Delsarte–Yudin bounds for 75 axes on ℝP¹⁴ with the logarithmic repulsion −ln r

N = 75 undirected axes in ℝ¹⁵ act as classical particles. Two at an angle θ have the distance r = sin θ. The energy E sums −ln r over all 2775 pairs, and E₀ is its minimum.

Bounds are rounded outwards (lower ones down, upper ones up). Gaps come from the printed bounds.

With t = cos²θ, a pair has f(t) = −½ ln(1 − t). The zonal polynomials of ℝP¹⁴ are P₁ = (15t − 1)/14, P₂ = (323t² − 102t + 3)/224, P₃ = (3059t³ − 1995t² + 285t − 5)/1344, P₄ = (3105t⁴ − 3220t³ + 966t² − 84t + 1)/768, … By the addition theorem, each structure factor S_k = 1 + (2/75) Σ_pairs P_k(t) is a sum of squares. For h = Σ c_k P_k,
E = 2812.5 c₀ − 37.5 h(1) + Σ_pairs (f − h) + 37.5 Σ_(k≥1) c_k S_k,
so E₀ ≥ 2812.5 c₀ − 37.5 h(1) if h ≤ f and c₁, c₂, … ≥ 0.

Where should h touch f? The uniform moments are ⟨t^j⟩ = 1/15, 1/85, … If S₁ to S_m vanished, a particle's 74 partners would have Σ t^j = 75⟨t^j⟩ − 1 = 4, −2/17, … up to j = m. Rule m, the Gauss or Radau quadrature for these sums, puts w partners at each root t of a polynomial. As f's derivatives are nonnegative, its Hermite interpolant there is an h ≤ f. Each has c_k ≥ 0, and proves E₀ ≥ 37.5 Σ w f. The last column is the rule's own 1 + Σ w P_(m+1)(t), which no real configuration can make negative. All entries are calculated from the unrounded t and w.
m | polynomial | t (w) | f(t) | lower bound | S_(m+1)
1 | 37t − 2 | 2/37 (74) | 0.02778 | 77.103 | 0.48
At m = 2, the rule has a root outside (0, 1). Rule 1 has S₃ = 1.3, S₄ = 0.88, S₅ = 1.0, S₆ = 0.99, S₇ = 1.0, and nothing negative up to k = 12, so by duality those degrees add nothing.

The tangent at t = 0.05 is, to 6 decimals,
h = 0.025647 + 0.526316(t − 0.05)
= −0.000669 + 0.526316t
= 0.034419 + 0.491228 P₁.
Here f − h = (t − 0.05)² f⁽²⁾(ξ)/2 ≥ 0, h(1) = 0.525647 and E₀ ≥ 77.09.

The best of 843 numerical descents has, numerically, 75 inequivalent sites, with t from 0 to 0.129. Its verified energy gives 77.103 ≤ E₀ ≤ 77.615. Random positions average 102.64, so the correlation energy (the amount that the upper bound saves) is 25.03. Relative to the correlation energy, the gap is 2.0% at degree 1.

Of the remaining gap of 0.512, Σ (f − h) supplies 99.5% (all shares are uncertified, and from unrounded values). Here the trial's pairs are assigned to the relaxed optimum's nearest shell in t:
r | partners, relaxed | partners, trial | share of gap
0.973 | 74.0 | 74 | 99.5%
The S_k supply 0.5%. Forbidding P_k at degree 1 adds the last column to the relative gap. A 0 means zero within the solvers' tolerance.
k | c_k | relaxed S_k | trial S_k | share of gap | loss
1 | 0.493 | 0 | 0.00013 | 0.5% | 308%

No slack term can exceed the gap, so a ground state has every r ≥ 0.37 (by interval bounds on the last f − h; the trial's least is 0.933) and S₁ ≤ 0.512/(37.5c₁) ≤ 0.028.